Is there a complete gap above band 1 of a rhombohedral lattice with space group R32?

An atom in the infinite continuum has H = −∇² + V with

V = −0.8 [cos(x + z) + cos(y − z) + cos(x − y − z)] + 0.6 [sin(2x − y) − sin(x − 2y) − sin(x + y)].

The coordinates are the phases bᵢ·r of the conventional cell's reciprocal basis, so ∇² = ∂x² + ∂x∂y + ∂y² + 0.25∂z², with energies in units of ħ²b₁²/2m. Reciprocal vectors G = (h, j, l) have integer entries with j + l − h divisible by 3, and |G|² = h² + hj + j² + 0.25l². Bound Δ = min E₂(k) − max E₁(k), over the whole Brillouin zone of the primitive cell. Γ is the point k = 0.

Bounds are rounded outwards (lower ones down, upper ones up), and squared distances are rounded up. Percentages and bounds on Δ come from the printed numbers, unless marked “before rounding” or “by slope”.

Term by term V ≥ −(0.8×3 + 0.6×3) = −4.2, and subdividing the cell proves V ≥ v = −2.41. Treated as separate oscillators (uncertified), the wells give Δ ≈ 1.1.

well at (in units of π) | per primitive cell | V | curvatures κ | quanta √(2κ) | lowest level
(0, 0, 0) | 1 | −2.40 | 0.600, 1.20, 1.20 | 1.10, 1.55, 1.55 | −0.30

Symmetry and time reversal leave 1/12 of the zone, a polyhedron with corners (5/12, 5/12, 0), (0, 0, 3/2), (0, 0, −3/2), (3/4, 0, −1/2), (1/4, 0, 3/2), (1/4, 0, −3/2), (2/3, 1/6, −1/2), (1/6, 1/6, 3/2) and (1/6, 1/6, −3/2), where |k|² ≤ 31/48. Plane waves up to a cutoff give upper bounds. On the rest H(k) ≥ d(G) = (|G| − |k|max)² − 2.41. If every d exceeds 0.5, subtracting Σ V|G⟩⟨G|V/(d − 0.5) over them (Schur) gives a lower matrix, whose levels below 0.5 are lower bounds at every k. Where a coarse search puts the edges, the two matrices give:

G² up to | waves | least d | E₁ at (0, 0, 3/2) | E₂ at (0, 0, 3/2)
4.25 | 27 | (√5 − 0.804)² − 2.41 ≈ −0.4 | ≤ −0.421, no lower bound | ≤ 0.108, no lower bound
7.25 | 69 | (√8 − 0.804)² − 2.41 ≈ 1.7 | [−0.582, −0.512] | [−0.096, −0.060]
12 | 143 | (√13.25 − 0.804)² − 2.41 ≈ 5.6 | [−0.52379, −0.52283] | [−0.06879, −0.06815]
19.25 | 281 | (√20 − 0.804)² − 2.41 ≈ 11.0 | [−0.523248, −0.523229] | [−0.068456, −0.068436]

With 281 waves, the symmetry points and corners show that Δ ≤ −0.068 + 0.524 = 0.456:

k | levels for V = 0 | E₁ | E₂
Γ | 0, 5/4 (×6) | [−0.760, −0.759] | [0.375, 0.376]
(1/2, 0, 1/2) | 5/16 (×2) | [−0.677, −0.676] | [−0.038, −0.037]
(0, 1/2, 1) | 1/2 (×2) | [−0.598, −0.597] | [−0.047, −0.046]
(0, 0, 3/2) | 9/16 (×2) | [−0.524, −0.523] | [−0.069, −0.068]
(5/12, 5/12, 0) | 25/48 (×3) | [−0.609, −0.608] | [−0.030, −0.029]
(3/4, 0, −1/2) | 5/8 (×3) | [−0.553, −0.552] | [−0.040, −0.039]
(2/3, 1/6, −1/2) | 31/48 (×4) | [−0.562, −0.561] | [−0.034, −0.033]

In between, use that H(k) − |k|² is affine in k. Cut the domain into seven cells and freeze the lowest state of each centre. Its energy is at least E₁ and convex in k, so the corners prove E₁ ≤ −0.028:

corners (worst 6 cells) | top Ritz value there
(5/12, 5/12, 0), (0, 0, 3/2), (0, 0, −3/2), (1/4, 0, −3/2) | −0.389, −0.028, −0.261, −0.261
(5/12, 5/12, 0), (0, 0, 3/2), (3/4, 0, −1/2), (1/4, 0, −3/2) | −0.482, −0.053, −0.403, −0.164
(5/12, 5/12, 0), (0, 0, 3/2), (3/4, 0, −1/2), (1/4, 0, 3/2) | −0.471, −0.249, −0.312, −0.389
(5/12, 5/12, 0), (0, 0, −3/2), (1/4, 0, −3/2), (1/6, 1/6, −3/2) | −0.292, −0.381, −0.474, −0.507
(5/12, 5/12, 0), (0, 0, 3/2), (1/4, 0, 3/2), (1/6, 1/6, 3/2) | −0.310, −0.370, −0.491, −0.504
(5/12, 5/12, 0), (3/4, 0, −1/2), (2/3, 1/6, −1/2), (1/6, 1/6, −3/2) | −0.485, −0.489, −0.534, −0.360

For E₂, cut the domain afresh, and in each cell add to the lower matrix a large multiple of the projector on the centre's lowest state. That has rank one, so the least eigenvalue μ is still at most E₂. For any point c, μ − |k − c|² is concave in k, so its least value at the corners bounds the whole cell. With rounded entries this gives E₂ ≥ −0.860:

corners (worst 6 cells) | μ there | c | squared distance to c | least difference
(5/12, 5/12, 0), (0, 0, 3/2), (0, 0, −3/2), (1/4, 0, −3/2) | −0.064, −0.298, −0.247, −0.260 | (0.12, 0, 0.02) | 0.386, 0.562, 0.592, 0.595 | −0.860
(5/12, 5/12, 0), (0, 0, 3/2), (3/4, 0, −1/2), (1/4, 0, −3/2) | −0.032, −0.279, −0.093, −0.269 | (0.12, 0, 0.01) | 0.386, 0.570, 0.462, 0.587 | −0.856
(5/12, 5/12, 0), (0, 0, 3/2), (3/4, 0, −1/2), (1/4, 0, 3/2) | −0.101, −0.210, −0.175, −0.165 | (0.37, 0, 0.52) | 0.263, 0.377, 0.405, 0.255 | −0.587
(5/12, 5/12, 0), (0, 0, 3/2), (1/4, 0, 3/2), (1/6, 1/6, 3/2) | −0.147, −0.128, −0.087, −0.087 | (0.21, 0.21, 0.74) | 0.266, 0.277, 0.182, 0.151 | −0.413
(5/12, 5/12, 0), (0, 0, −3/2), (1/4, 0, −3/2), (1/6, 1/6, −3/2) | −0.141, −0.125, −0.097, −0.081 | (0.21, 0.21, −0.74) | 0.266, 0.277, 0.182, 0.151 | −0.407
(5/12, 5/12, 0), (3/4, 0, −1/2), (1/4, 0, −3/2), (1/6, 1/6, −3/2) | −0.111, −0.056, −0.115, −0.099 | (0.33, 0.21, −0.75) | 0.209, 0.148, 0.208, 0.177 | −0.323

Conversely, E₁ ≥ −0.523248 at (0, 0, 3/2) and E₂ ≤ −0.068436 there too, so Δ ≤ 0.454812. The slack is the distance to that, as a share of its size. Now bisect the worst cell repeatedly, each half keeping its parent's bound if that is better. Here the corner values and distances aren't rounded. For comparison, the last column uses only that √(E + 2.41) has slope at most 1 in k, with at least as many cells.

cells | max E₁ ≤ | min E₂ ≥ | Δ ≥ | slack | time | Δ ≥, by slope
7 + 7 | −0.028 | −0.857 | −0.829 | 282% | 1.0 s | −4.762
40 + 40 | −0.402 | −0.208 | 0.194 | 57% | 9.3 s | −1.693
200 + 200 | −0.516 | −0.082 | 0.434 | 4.6% | 50 s | −0.602
800 + 800 | −0.523229 | −0.068456 | 0.454773 | 0.0086% | 200 s | −0.105

So 0.454773 ≤ Δ ≤ 0.454812, and the gap is complete. Before rounding, the cutoff's uncertainty in the two levels behind the upper bound makes up nearly all of this interval. Discarding the cells whose bounds rule them out puts the maximum within 0.13 of (0, 0, 3/2) and the minimum within 0.066 of (0, 0, 3/2), up to symmetry. The oscillator estimate is about 2.4 times the gap.

The same proof at other depths gives:

V scaled by | max E₁ | min E₂ | Δ
0.25 | [0.460, 0.483] | [0.359, 0.360] | [−0.124, −0.100]
0.5 | [0.188, 0.199] | [0.301, 0.305] | [0.102, 0.117]
0.75 | [−0.152, −0.145] | [0.141, 0.159] | [0.286, 0.311]
1 | [−0.523248, −0.523229] | [−0.068456, −0.068436] | [0.454773, 0.454812]

The gap opens between 0.25 and 0.5 times this depth.